The order of the low levels of Li₄¹⁰⁺ (square, R = 0.8 bohr)

Two electrons move in the continuum around fixed nuclei: Li(1), Li(2), Li(3) and Li(4) go round a square of side R, where R = 0.8. In atomic units Ĥ = h₁ + h₂ + 1/r₁₂, with h = −∇²/2 − 3/r_Li(1) − 3/r_Li(2) − 3/r_Li(3) − 3/r_Li(4). Energies omit the nuclear repulsion, 4·9/0.8 + 2·9/1.1314 ≈ 60.91. The point group is D4h, with Li(1) at (0.57, 0, 0), Li(2) at (0, 0.57, 0), Li(3) at (−0.57, 0, 0) and Li(4) at (0, −0.57, 0). Levels are numbered 1¹A₁g, 2¹A₁g, … in each sector. How much of their order can be proved?

Bounds are rounded outwards (lower ones down, upper ones up). Gaps come from the printed numbers.

The states of h below −6 are counted by the eigenvalues above 1 of its Birman–Schwinger kernel. Expanding that in 1540 Sturmians, with a bound on the rest, shows that eigenvalue number 13 is at most 0.927, so there are only 12: 3×a₁g + 2×eu + b₁g + a₂u + b₂g + eg. Gaussian orbitals |i⟩ approximate those, and a₂u + 2×eu + b₁g + 2×a₁g + b₂g + eg more allow for correlation. Bounds on their residuals prove h ≥ Σ eᵢ|i⟩⟨i| − 6(1 − P), where P projects on all 23. These are the main ones used below, with their radius about the centre of charge and their e:

orbital | √⟨r²⟩ | e
1a₁g | 0.586 | −16.914
1eu | 0.712 | −13.524
1b₁g | 0.816 | −10.362
1a₂u | 0.854 | −9.720
2a₁g | 1.1 | −8.083
1b₂g | 1.1 | −7.617

Without repulsion a configuration has its bare energy, the sum of its e. A state with an electron outside P is only known to lie above −16.914 − 6 = −22.914, a ceiling on every bound from these orbitals. Bazley's projection restores part of the repulsion: by Cauchy–Schwarz, 1/r₁₂ is at least the operator that is (Q r₁₂ Q)⁻¹ on a set Q of configurations and 0 elsewhere, so that replacement lowers every level. Here Q holds all 529 products, and the true Ĥ in the same space gives upper bounds (11 s). Each gap is relative to the level's distance below the one-electron ion at −16.913.

level | leading configuration (uncertified) | its bare energy | lower | upper | gap
1¹A₁g | (1a₁g)² 99% | −16.914 − 16.914 = −33.828 | −32.294 | −32.225 | 0.45%
1³Eu | 1a₁g 1eu over 99% | −16.914 − 13.524 = −30.438 | −29.354 | −29.339 | 0.12%
1¹Eu | 1a₁g 1eu 98% | −16.914 − 13.524 = −30.438 | −28.757 | −28.634 | 1.0%
1¹B₁g | 1a₁g 1b₁g 58% | −16.914 − 10.362 = −27.276 | −26.297 | −26.285 | 0.13%
1³B₁g | 1a₁g 1b₁g over 99% | −16.914 − 10.362 = −27.276 | −26.133 | −26.097 | 0.39%
1³A₂g | (1eu)² over 99% | −13.524 − 13.524 = −27.048 | −25.904 | −25.882 | 0.25%
1¹B₂g | (1eu)² 98% | −13.524 − 13.524 = −27.048 | −25.874 | −25.832 | 0.47%
2¹A₁g | (1eu)² 97% | −13.524 − 13.524 = −27.048 | −25.576 | −25.444 | 1.5%
1³A₂u | 1a₁g 1a₂u over 99% | −16.914 − 9.720 = −26.634 | −25.566 | −25.540 | 0.30%
1¹A₂u | 1a₁g 1a₂u 99% | −16.914 − 9.720 = −26.634 | −25.360 | −25.283 | 0.92%
2¹B₁g | (1eu)² 58% | −13.524 − 13.524 = −27.048 | −25.243 | −25.005 | 2.9%
1³A₁g | 1a₁g 2a₁g 99% | −16.914 − 8.083 = −24.997 | −24.061 | −24.038 | 0.32%
3¹A₁g | 1a₁g 2a₁g 97% | −16.914 − 8.083 = −24.997 | −23.891 | −23.812 | 1.1%
1³B₂g | 1a₁g 1b₂g over 99% | −16.914 − 7.617 = −24.531 | −23.557 | −23.521 | 0.54%
2¹B₂g | 1a₁g 1b₂g 97% | −16.914 − 7.617 = −24.531 | −23.456 | −23.364 | 1.4%

The same calculation puts every other level at −22.923 or above, so exactly 8·1 + 1·2 + 5·3 + 1·6 = 31 states lie lower, counting each level's spin and spatial degeneracy. The proved order is 1¹A₁g < 1³Eu < 1¹Eu < 1¹B₁g < 1³B₁g < 1³A₂g < 1¹B₂g < {2¹A₁g, 1³A₂u} < 1¹A₂u < 2¹B₁g < 1³A₁g < 3¹A₁g < 1³B₂g < 2¹B₂g, with overlapping enclosures in braces. Repulsion puts 1¹A₂u below 2¹B₁g, although 1a₁g 1a₂u starts 0.414 above (1eu)².

Separate Temple–Lehmann bounds with correlated Gaussians narrow 1¹A₁g to [−32.2294783, −32.2294561], 1³Eu to [−29.3400450, −29.3400199] and 1¹Eu to [−28.6431965, −28.6431610].

Where one configuration makes up at least half of both a triplet and a singlet of the same symmetry, the best of these enclosures test Hund's rule. The means are those of the pure configuration in each spin:

configuration | levels | ⟨r₁₂⟩ | ⟨1/r₁₂⟩ | singlet − triplet | lower level
1a₁g 1eu | 1³Eu, 1¹Eu | 1.01, 0.692 | 1.11, 1.90 | [0.6968234, 0.6968840] | triplet
1a₁g 1b₁g | 1³B₁g, 1¹B₁g | 0.952, 0.906 | 1.19, 1.57 | [−0.200, −0.152] | singlet
1a₁g 1a₂u | 1³A₂u, 1¹A₂u | 1.03, 0.898 | 1.11, 1.41 | [0.180, 0.283] | triplet
1a₁g 2a₁g | 1³A₁g, 3¹A₁g | 1.19, 1.14 | 0.987, 1.26 | [0.147, 0.249] | triplet
1a₁g 1b₂g | 1³B₂g, 2¹B₂g | 1.13, 1.11 | 1.03, 1.18 | [0.065, 0.193] | triplet